Moment hierarchy for a Kitaev-type model in a field on the star lattice, K = (1, 1), h = 0.1

Spins 1/2 with Pauli matrices σ = (X, Y, Z) sit on the infinite star lattice (3.12²). Its 2D cell has 18 sites (A1 to A18), and A16(1,−1) is A16 shifted by (1,−1) cells. Each cell's 27 bonds form two symmetry classes:
class 1, K₁ = 1: x-bonds A1–A10, A3–A4, A7–A12, A9–A13, A11–A17, A14–A16; y-bonds A1–A2, A3–A5, A6–A12, A8–A9, A11–A18, A14–A15; z-bonds A2–A10, A4–A5, A6–A7, A8–A13, A15–A16, A17–A18 (making triangles)
class 2, K₂ = 1: x-bonds A2–A6, A5–A8, A15–A18; y-bonds A4–A16(1,−1), A7–A13(0,1), A10–A17(1,0); z-bonds A1–A3, A9–A11, A12–A14 (making dimers)
H = Σ K σᵞᵢσᵞⱼ − h Σ (Xᵢ + Yᵢ + Zᵢ) counts each bond once, with h = 0.1. Here γ is the bond's own axis. Bound the ground-state energy per site, e.

Bounds and proved ranges are rounded outwards (lower ends down, upper ends up), and the levels in the term-by-term sum down; a tiny safety margin can shift even round values. Gaps and percentages come from the printed numbers.

Let k₁, k₂ be the means of ⟨σᵞσᵞ⟩ over each class and m that of ⟨X + Y + Z⟩ over the sites. Then e = k₁ + 0.5 k₂ − 0.1 m. A symmetry that permutes the bonds' axes permutes X, Y and Z with them, by a rotation that includes time reversal if the permutation is odd. One bond is diagonal in Bell states, with levels −1, −1, 1, 1. X + Y + Z is ±√3. Term by term, e ≥ −(3/2) × 1 − 0.1733 = −1.6733.

Any state bounds e from above. These repeat a unit along the given cell vectors, perhaps with commuting or disjoint gates on top, so that interval arithmetic can evaluate them on the infinite lattice.
optimized unit | repeated by | e ≤
18 unentangled spins | (1,0) (0,1) | −0.5074
18 spins with 27 commuting gates exp(−iθSᶻSᶻ), one a bond, in local axes | (1,0) (0,1) | −0.7368
one 12-site and one 6-site cluster | (1,0) (0,1) | −0.7460
one 12-site and one 6-site cluster joined by three 4-site and two 3-site gates | (1,0) (0,1) | −0.7561

The matrix ⟨P†Q⟩ over any list of operators is positive semidefinite in every state. A ground state averaged over symmetries keeps its energy, so entries can be equated under translations and 36 point operations. Optimizing over the remaining entries, or moments, is a semidefinite program, whose dual certificate is verified in interval arithmetic. The list is centred on A1, with 1 included, and reach is the sum of an operator's sites' distances from the centre, in bonds. For example, with A1, A10, A2, A3 as sites 0 to 3, the matrix's real part includes
P \ Q | X₀ | X₁ | iY₀ | iY₀Z₃ | iZ₀Y₂
X₀ | 1 | k₁ | −⟨Z₀⟩ | −k₂ | k₁
X₁ | k₁ | 1 | 0 | 0 | 0
iY₀ | −⟨Z₀⟩ | 0 | 1 | ⟨Z₀⟩ | 0
iY₀Z₃ | −k₂ | 0 | ⟨Z₀⟩ | 1 | 0
iZ₀Y₂ | k₁ | 0 | 0 | 0 | 1

rung | operators added (how many) | moments | e ≥ | relative gap to −0.7561 | uncertified k₁, k₂, m | seconds
1 | X, Y, Z to reach 1 (12); H's own bond strings to reach 1 (3) | 31 | −0.8730 | 15% | −0.57, −0.57, 0.14 | <0.1
2 | X, Y, Z to reach 3 (42); H's own bond strings to reach 4 (9) | 195 | −0.8730 | 15% | −0.57, −0.57, 0.14 | 0.1
3 | other Pauli strings on bonds to reach 2 (32) | 534 | −0.8693 | 15% | −0.56, −0.60, 0.07 | 0.5
4 | products of spins two steps apart to reach 2 (54) | 1134 | −0.8499 | 12% | −0.52, −0.65, 0.10 | 2
5 | H's own bond strings to reach 8 (27); products of spins two steps apart to reach 3 (72); three-spin products to reach 2 (81) | 3155 | −0.8071 | 6.7% | −0.50, −0.59, 0.13 | 25
Three-spin products live on connected triples.

Starting from rung 4's −0.8499, each group of operators is either dropped or extended by one shell, and the extensions' gains were used to choose rung 5:
operators | e ≥ if dropped | next reach (how many) | moments | e ≥ if extended
X, Y, Z | −0.8606 | 4 (66) | 1707 | −0.8498
H's own bond strings | −0.8505 | 5 (15) | 1281 | −0.8499
other Pauli strings on bonds | −0.8730 | 3 (64) | 1798 | −0.8444
products of spins two steps apart | −0.8693 | 3 (72) | 1377 | −0.8430
three-spin products | absent | 2 (81) | 1757 | −0.8377
Dropping other Pauli strings on bonds costs most, 0.0231 or 25% of that rung's gap. Of the extensions that were run, that of three-spin products gains most, 0.0122 or 13% of that rung's gap.

Rung 5 raises the −1.6733 found by hand to −0.8071, with a separate certificate that isn't printed. So −0.8071 ≤ e ≤ −0.7561, which is 0.2487 to 0.2997 below the unentangled state's −0.5074. Minimizing and maximizing a mean under rung 4 and e ≤ −0.7561 bounds it too.
symmetry-averaged mean | rung 5, uncertified | best trial state | proved range
k₁ | −0.497 | −0.473 | −0.578 to −0.291
k₂ | −0.594 | −0.540 | −0.904 to −0.286
m | 0.127 | 0.134 | −0.340 to 0.554

At other values of h, rung 4 and a state with commuting gates, its repeating unit and angles chosen afresh for each row, give these bounds, beside the rung's uncertified means:
h | e ≥ | e ≤ | relative gap | k₁ | k₂ | m
0.3 | −0.8919 | −0.7725 | 15% | −0.50 | −0.60 | 0.33
0.5 | −0.9778 | −0.8632 | 13% | −0.46 | −0.49 | 0.54
0.9 | −1.2898 | −1.2282 | 5.0% | −0.26 | −0.08 | 1.10